Free energy of a sixteen-vertex model on the square lattice

Each edge of the infinite square lattice is empty (0) or carries a bond (1). A vertex has Boltzmann weight 3 with one bond or two bonds in line; 2 with two bonds at a right angle; 1 with three bonds; and is otherwise forbidden. Bound κ = lim Z^(1/N), where Z sums these weights on a rectangle of N vertices, with the outgoing edges free. The free energy per vertex is −kT ln κ.

Bounds are rounded outwards (lower ones down, upper ones up). Gaps and percentages come from the printed numbers.

Let λₙ and μₙ be the growth factors of Z per row on an open strip and on a cylinder, with rows of n vertices. Building Z column by column instead uses a matrix S that is symmetric, because the weights are mirror symmetric. Rayleigh's principle for S, with half of a strip as trial vector, gives κ^(n−m) ≥ λₙ/λₘ for even m < n, and tr Sⁿ gives κⁿ ≤ μₙ for even n (Calkin–Wilf).

Each growth factor is the top eigenvalue of a transfer matrix T, in which a row stands for the n edges that lead to the next. Rows equivalent under spatial symmetry form one class. Entry (i, j) sums the weights of all rows of class j that can follow one of class i. Rows that are forbidden, or that nothing can follow, are left out.

With no vertices a row is one free edge, so λ₀ = 2.
Strip of 1, on 0, 1: T = [9 8; 8 5], so λ₁ = 7 + 2√17 ≈ 15.246.
Strip of 2, on 00, 01, 11: T = [45 66 34; 33 52 23; 34 46 17] has the characteristic factor x³ − 114x² − 403x + 1744, so λ₂ ≈ 117.31.
Cylinder of 2, joined both ways round, on 00, 01, 11: T = [27 30 18; 15 24 13; 18 26 11] has the characteristic factor x³ − 62x² + 97x + 684, so μ₂ ≈ 60.200.
Strip of 3, on 000, 001, 010, 011, 101, 111: T = [216 342 135 282 117 144; 171 216 141 240 60 97; 135 282 63 168 144 105; 141 240 84 168 97 77; 117 120 144 194 27 65; 144 194 105 154 65 56] maps (48, 36, 34, 31, 26, 28) to (43086, 32494, 30666, 28150, 23368, 25498), so 43086/48 ≤ λ₃ ≤ 25498/28. Numerically, λ₃ ≈ 902.83.
Cylinder of 3, on 000, 001, 011, 111: T = [108 243 189 76; 81 171 148 55; 63 148 131 43; 76 165 129 36] maps (42, 31, 26, 28) to (19111, 14091, 11844, 12669), so 12669/28 ≤ μ₃ ≤ 11844/26. Numerically, μ₃ ≈ 454.71.
Strip of 4, on 0000, 0001, 0010, 0011, 0101, 0110, 0111, 1001, 1011, 1111: T = [1053 1620 1404 1458 954 585 1194 657 1002 610; 810 1116 1206 996 744 597 1012 387 600 411; 702 1206 936 1056 804 351 792 501 892 443; 729 996 1056 952 684 438 764 342 624 325; 477 744 804 684 700 354 680 258 540 297; 585 1194 702 876 708 234 570 610 886 349; 597 1012 792 764 680 285 556 411 622 254; 657 774 1002 684 516 610 822 234 354 277; 501 600 892 624 540 443 622 177 376 218; 610 822 886 650 594 349 508 277 436 185] maps (54, 41, 39, 36, 28, 34, 31, 31, 26, 28) to (377641, 283993, 271999, 249312, 195312, 236626, 214113, 215798, 179737, 193945), so 214113/31 ≤ λ₄ ≤ 377641/54. Numerically, λ₄ ≈ 6948.5.
Cylinder of 4, on 0000, 0001, 0011, 0101, 0111, 1111: T = [567 1512 1404 414 1068 322; 378 1098 984 348 820 233; 351 984 880 300 712 183; 207 696 600 340 616 167; 267 820 712 308 602 142; 322 932 732 334 568 119] maps (54, 39, 35, 26, 29, 31) to (190444, 137725, 122251, 91203, 101186, 108201), so 101186/29 ≤ μ₄ ≤ 137725/39. Numerically, μ₄ ≈ 3510.3.

Each eigenvalue lies between a Rayleigh quotient and the largest ratio (Tv)ᵢ/vᵢ of a positive vector (Collatz–Wielandt), and what follows uses those enclosures unrounded, or the exact values. The table takes the best m, and gives the least gap so far in ln κ over the estimated entropy, Δ ≈ 1.16 per vertex.
n | m | κ ≥ | κ ≤ | gap/Δ | time
1 | 0 | 7.6231 | – | – | <0.01 s
2 | 0 | 7.6586 | 7.7589 | 1.1% | <0.01 s
3 | 2 | 7.6962 | – | 0.70% | <0.01 s
4 | 2 | 7.69628 | 7.69725 | 0.011% | <0.01 s
5 | 4 | 7.69634 | – | 0.010% | <0.01 s
6 | 4 | 7.696345 | 7.696367 | 0.00025% | <0.01 s
7 | 6 | 7.696345 | – | 0.00025% | <0.01 s
8 | 6 | 7.69634599 | 7.69634659 | 6.7×10⁻⁶% | <0.01 s
9 | 8 | 7.69634599 | – | 6.7×10⁻⁶% | <0.01 s
10 | 8 | 7.696345990 | 7.696346010 | 2.2×10⁻⁷% | 0.01 s

Parity matters here: μ₃^(1/3) = 7.6898 is below κ. In ln κ, the row n = 4 lies 0.00074% of Δ below the best lower bound and 0.010% above the best upper one, whereas the naive λ₄^(1/4) = 9.130 lies 15% above the upper.

Altogether 2.0407456694 ≤ ln κ ≤ 2.0407456721. Averaging each vertex weight independently, like Pauling, gives κ ≈ 4 × 30/16 = 7.5000, whose logarithm lies 2.2% of Δ below the lower bound.